Cutting planes from counting electrons and coupling spins: 7 electrons in 6 orbitals of VNO⁺ with its N–O bond stretched to 1.75 Å

VNO⁺, with its N–O bond stretched from 1.17 to 1.75 Å. It lies along z. Bond lengths in Å: V–N 1.71. We keep 7 electrons in 6 localized ROHF/def2-SVP orbitals of the quartet, and freeze the other 30. Filled in the mean field: 1 = πx(V–N), 2 = πy(V–N). Half filled: 3 = px(O), 4 = py(O), 5 = dz²(V). Empty: 6 = πx*(V–N).

H = Σ h_pq E_pq + ½ Σ (pq|rs)(E_pq E_rs − δ_qr E_ps), where E_pq = a_p†a_q + b_p†b_q, and a and b annihilate up and down electrons. Our bounds are for this finite model, defined by these rounded integrals, with h_pq = h_qp, (pq|rs) = (qp|rs) = (rs|pq) and all others zero. All energies are in millihartree.
h11 = −3052, h22 = −3052, h33 = −2900, h44 = −2900, h55 = −2361, h66 = −2305, h13 = −5, h16 = 232, h24 = −5, h36 = −42
(11|11) = 560, (11|22) = 510, (11|33) = 285, (11|44) = 279, (11|55) = 335, (11|66) = 369, (22|22) = 560, (22|33) = 279, (22|44) = 285, (22|55) = 335, (22|66) = 354, (33|33) = 826, (33|44) = 743, (33|55) = 186, (33|66) = 177, (44|44) = 826, (44|55) = 186, (44|66) = 176, (55|55) = 640, (55|66) = 603, (66|66) = 633
(12|12) = 25, (13|13) = 24, (14|14) = 2, (15|15) = 7, (16|16) = 71, (23|23) = 2, (24|24) = 24, (25|25) = 7, (26|26) = 6, (34|34) = 41, (35|35) = 2, (36|36) = 4, (45|45) = 2, (56|56) = 16
(11|13) = −49, (11|16) = −91, (11|24) = −41, (11|36) = 14, (22|13) = −41, (22|16) = −77, (22|24) = −49, (22|36) = 12, (33|13) = 88, (33|16) = −37, (33|24) = 75, (33|36) = 26, (44|13) = 75, (44|16) = −37, (44|24) = 88, (44|36) = 24, (55|13) = −31, (55|16) = 82, (55|24) = −31, (55|36) = −24, (66|13) = −39, (66|16) = 76, (66|24) = −36, (66|36) = −23
(12|14) = −4, (12|23) = −4, (12|26) = −7, (12|34) = 3, (12|46) = 1, (13|16) = 8, (13|24) = 20, (13|36) = 2, (14|23) = 2, (14|26) = 1, (14|34) = 6, (15|35) = −1, (15|56) = 2, (16|24) = 5, (16|36) = −15, (23|26) = 1, (23|34) = 6, (24|36) = 2, (25|45) = −1, (26|46) = −1, (34|46) = 1, (35|56) = −1

How far can a lower bound on the energy E of the lowest quartet be raised by linear inequalities that can be derived by hand, with no new matrix conditions? The variational 2-RDM (two-electron reduced density matrix) lower bound, or bootstrap, is a semidefinite program. Its unknowns are the one- and two-body moments (expectation values), and it minimizes ⟨H⟩ under conditions that the true state meets. The moments that it finds, the minimizer, need not be those of any state. They can be taken real, and averaged over spin rotations and the changes of orbitals' signs that leave H unchanged. For an open shell, averaging over rotations makes the program smaller but the bound weaker. We start with the sum rules ⟨N⟩ = 7, ⟨E_pq N⟩ = 7⟨E_pq⟩ and ⟨S²⟩ = 15/4, and with ⟨O†O⟩ ≥ 0 for every O that removes two electrons (the P condition), adds two (Q) or moves one (G). At each step we try several further conditions, and keep the cheapest that gains at least two thirds as much as the best.

For orbital 1, say, α1 = a1†a1, β1 = b1†b1, α1′ = 1 − α1, n1 = E11, m1 = 2 − n1, q1 = n1 − 1, S1 is its spin, and z1, s1 and d1 project on zero, single and double occupation. A configuration lists the number of electrons in each orbital. The upper bound comes from a truncated configuration-interaction (CI) trial state, here CI in the configurations 221110, 021112 and 121111, at −12664.226. Its main configurations, with their weights rounded down, are 221110 99.2%, 021112 0.52%, 121111 0.19%. We build several such states with the help of full CI, which is affordable here, and pick one with a small error. Full CI also guides the search, by showing how much is left to gain. Numbers are computed in floating point unless they are called proved. Proved bounds are rounded outwards. Unproved energies and gains can be off by 1 in their last digit, as we round them so that they add up. Working uses the printed numbers, an expectation value given without working uses the unrounded moments, and a 0 may be a small number rounded.

Step 1. P, Q and G give −12669.868, which leaves a gap of 5.642. We show a few of the moments, rounded, in units of 10⁻⁴. We mostly pick ones that differ a lot from the trial state's, or that a test below depends on.
moment | meaning | trial state | minimizer
d6 | πx*(V–N) doubly occupied | 53 | 156
m1 | holes in πx(V–N) | 125 | 383
n6 | electrons in πx*(V–N) | 125 | 418
m1n6 | holes in πx(V–N) times electrons in πx*(V–N) | 231 | 681
S4·S6 | spin correlation of py(O) and πx*(V–N) | 2 | 91
E61 | an electron from πx(V–N) to πx*(V–N) | 554 | 898
E61² | a pair from πx(V–N) to πx*(V–N) | −1446 | −2240
Against the trial state, the minimizer changes the terms of H that move no electrons by +13.25. Among the others, it saves most on moving a pair from πx(V–N) to πx*(V–N) (−5.63), then an electron from πx(V–N) to πx*(V–N) (−4.29), then an electron from πx(V–N) to px(O) (−2.63).

To find the numbered tests, we scan thousands of simple inequalities at the minimizer, and pick a few that it breaks, favouring short ones with a large estimated gain.

(1) X = α1′ + α4 − α6 takes integer values, so X(X − 1) ≥ 0.
⟨½X(X − 1)⟩ = ⟨α6 + α1′α4 − α1′α6 − α4α6⟩ = 209 + 89 − 188 − 143 = −33, which is impossible. The trial state gives 0.5.

(2) While πx*(V–N) holds one electron, the other orbitals have spin 1 or 2, to make 3/2 in all. Then S6·S = ½(S² + S6² − (S − S6)²) is 5/4 or −¾. So S6·S ≤ (5/4) s6.
⟨S6·S⟩ = ⟨¾ s6 + S1·S6 + S2·S6 + S3·S6 + S4·S6 + S5·S6⟩ = ¾(106) + (−54) + 11 + 26 + 91 + 52 = 205.5
⟨(5/4) s6 − S6·S⟩ = (5/4)(106) − 205.5 = −73, which is impossible. The trial state gives 13.4. Mixing in 73/86.4 ≈ 84% of the trial state would repair it, so alone it can close at most that much of the gap.

(3) The spin of py(O) can couple to πx*(V–N) only while that holds one electron, and S4·S6 is −¾ in a singlet and ¼ in a triplet. So S4·S6 ≤ ¼ s6.
⟨¼ s6 − S4·S6⟩ = ¼(106) − 91 = −64.5, which is impossible. The trial state gives 2.6.

A condition's cost is its number of Lagrange multipliers: one for an equation or inequality, and r(r + 1)/2 for each spin block with r rows, which makes 2034 for P, Q and G. Its gain is the rise in the bound when we add it and solve again.
condition | cost | gain
(1) alone | 1 | 0.205
(2) alone | 1 | 0.164
(3) alone | 1 | 0.165
(2) for every choice of orbitals | 6 | 0.407
(3) for every choice of orbitals | 30 | 0.367
(1) for every choice of orbitals | 60 | 0.212
We keep (2) for every choice of orbitals, and the gap falls to 5.235.

Step 2.
moment | meaning | trial state | minimizer
d6 | πx*(V–N) doubly occupied | 53 | 144
n6 | electrons in πx*(V–N) | 125 | 392
z1 | πx(V–N) empty | 53 | 128
m1n6 | holes in πx(V–N) times electrons in πx*(V–N) | 231 | 639
E61² | a pair from πx(V–N) to πx*(V–N) | −1446 | −2178

(4) Let T = S1 + S6, the spin of πx(V–N) and πx*(V–N), and R = S − T. They must couple to spin 3/2, so T·S = ½(S² + T² − R²) is 0 if T² = 0, and otherwise has these ranges: T² = ¾, −¾ to 5/4; T² = 2, −3/2 to 5/2. So 5 T² − 3 T·S ≥ 0.
⟨T²⟩ = ⟨¾ s1 + ¾ s6 + 2 S1·S6⟩ = ¾(105) + ¾(104) + 2(−54) ≈ 49
⟨T·R⟩ = ⟨S1·S2 + S1·S3 + S1·S4 + S1·S5 + S2·S6 + S3·S6 + S4·S6 + S5·S6⟩ = 9 + (−3) + 56 + 4 + 10 + 19 + 40 + 37 = 172
With T·S = T² + T·R, ⟨5 T² − 3 T·S⟩ = ⟨2 T² − 3 T·R⟩ = 2(49) − 3(172) = −418, which is impossible. The trial state gives 11.7.

(5) X = β4 + α6 − α1′ − β2′ takes integer values, so X(X − 1) ≥ 0.
⟨½X(X − 1)⟩ = ⟨α1′ + β2′ + α1′β2′ − α1′β4 − α1′α6 − β2′β4 − β2′α6 + β4α6⟩ = 181 + 39 + 11 − 121 − 178 − 39 − 19 + 97 = −29, which is impossible. The trial state gives 0.5.

(6) W = S1·S6 − 3 S1·S4 vanishes unless πx(V–N) has an unpaired electron. If only orbital 6 has one too, W ≥ −¾, and if only 4 has, W ≥ −¾. If both have, W is −½ in the quartet and ½ ± ½√13 in the doublets. So, rounding down, W ≥ −(11/8) s1.
⟨(11/8) s1 + S1·S6 − 3 S1·S4⟩ = (11/8)(105) + (−54) − 3(56) ≈ −78, which is impossible. The trial state gives 20.2. So alone it can close at most 78/98.2 ≈ 79% of the gap.

A triangle inequality says that the probabilities of an occupation pattern on three spin orbitals and of its opposite have a nonnegative sum.
condition | cost | gain
(4) alone | 1 | 0.203
(5) alone | 1 | 0.174
(6) alone | 1 | 0.054
(4), (5) and (6) | 3 | 0.237
(4) for every choice of orbitals | 15 | 0.271
(3) for every choice of orbitals | 30 | 0.123
(1) for every choice of orbitals | 60 | 0.130
(6) for every choice of orbitals | 120 | 0.071
all triangle inequalities | 440 | 0.320
We keep (4), (5) and (6), and the gap falls to 4.998.

Step 3.
moment | meaning | trial state | minimizer
m1 | holes in πx(V–N) | 125 | 337
n6 | electrons in πx*(V–N) | 125 | 388
m1q5 | holes in πx(V–N) times excess electrons in dz²(V) | 0 | −182
q5n6 | excess electrons in dz²(V) times electrons in πx*(V–N) | 0 | −189
E61² | a pair from πx(V–N) to πx*(V–N) | −1446 | −2070

(7) An orbital that is empty or doubly occupied acts as a spin ½ (Anderson's pseudospin), which adding a pair flips. W = ¼[(n1 − 1)(n5 − 1) − (E15² + E51²)] is a product of the pseudospins of πx(V–N) and dz²(V). It is ¼ or −¾ if neither is singly occupied, and otherwise 0. So W ≤ ¼(1 − s5).
⟨¼(1 − s5) − W⟩ = ⟨¼ − ¼ q5 − ¼ s5 + ¼ m1q5 + ½ E51²⟩ = 2500 − ¼(−67) − ¼(9933) + ¼(−182) + ½(−2) = −13, which is impossible. The trial state gives 0.

(8) X = m1 + q5 − q3 takes integer values, so X² ≥ X.
⟨X⟩ = ⟨m1 + q5 − q3⟩ = 337 + (−67) − 45 = 225
⟨X²⟩ = ⟨2 + m1 + 2 z1 − s3 − s5 − 2 m1q3 + 2 m1q5 − 2 q3q5⟩ = 20000 + 337 + 2(117) − 9928 − 9933 − 2(159) + 2(−182) − 2(−54) = 136
⟨½X(X − 1)⟩ = ½(136) − ½(225) = −44.5, which is impossible. The trial state gives 53. So alone it can close at most 44.5/97.5 ≈ 46% of the gap.

(9) X = α5 + β5 + α6 − 1 takes integer values, so X(X − 1) ≥ 0.
⟨½X(X − 1)⟩ = ⟨1 − α5 − β5 − α6 + α5β5 + α5α6 + β5α6⟩ = 10000 − 4966 − 4966 − 194 + 0 + 64 + 36 = −26, which is impossible. The trial state gives 0.

condition | cost | gain
(7) alone | 1 | 0.031
(8) alone | 1 | 0.060
(9) alone | 1 | 0.131
(7) for every choice of orbitals | 30 | 0.031
(9) for every choice of orbitals | 30 | 0.233
(8) for every choice of orbitals | 60 | 0.062
(1) for every choice of orbitals | 60 | 0.000
all triangle inequalities | 440 | 0.233
The last addition has cut the gain of (1) for every choice of orbitals from 0.130 to 0.000. We keep (9) for every choice of orbitals, and the gap falls to 4.765.

One more scan finds no promising inequality that differs much from the earlier tests, so we stop.

Erdahl's T1 condition is ⟨O†O + OO†⟩ ≥ 0 for any sum O of products of three annihilators. The three-body terms cancel. T2 is like T1, but for products of a creator followed by two annihilators. T2′ extends T2 by letting each of its two squares add its own single annihilators, on any of the same orbitals, to O.
These three additions cost 39, and close 16% of the gap. Leaving out each addition in turn would lose 0.323, 0.337 and 0.233. For comparison, P, Q and G would leave 4.319 with all of T1 at a cost of 2695, or 1.194 with all of T2′ at a cost of 30201. On top of all of T2′, our inequalities would still gain 0.014, so it doesn't imply them all.

For the member of the multiplet with Sz = S, which S₊ annihilates, instead of the average over rotations, P, Q and G alone would cost 5772 and leave an energy gap of 1.275.

For the conditions that we kept, the Lagrange multipliers write H as a constant plus terms with nonnegative expectation values (a sum-of-squares certificate, too long to print). Rounding them and the trial state, checking in exact arithmetic and rounding the result outwards proves −12668.992 ≤ E ≤ −12664.226.
Evaluating the certificate in the trial state shows where the remaining gap is, rounded so as to add up: 0.294 in P, 1.405 in Q, 3.016 in G, 0.038 in (2) for every choice of orbitals and 0.012 in (4), (5) and (6). The other condition has under 0.001. Full CI gives −12665.221, so 0.995 of the gap is the trial state's own error.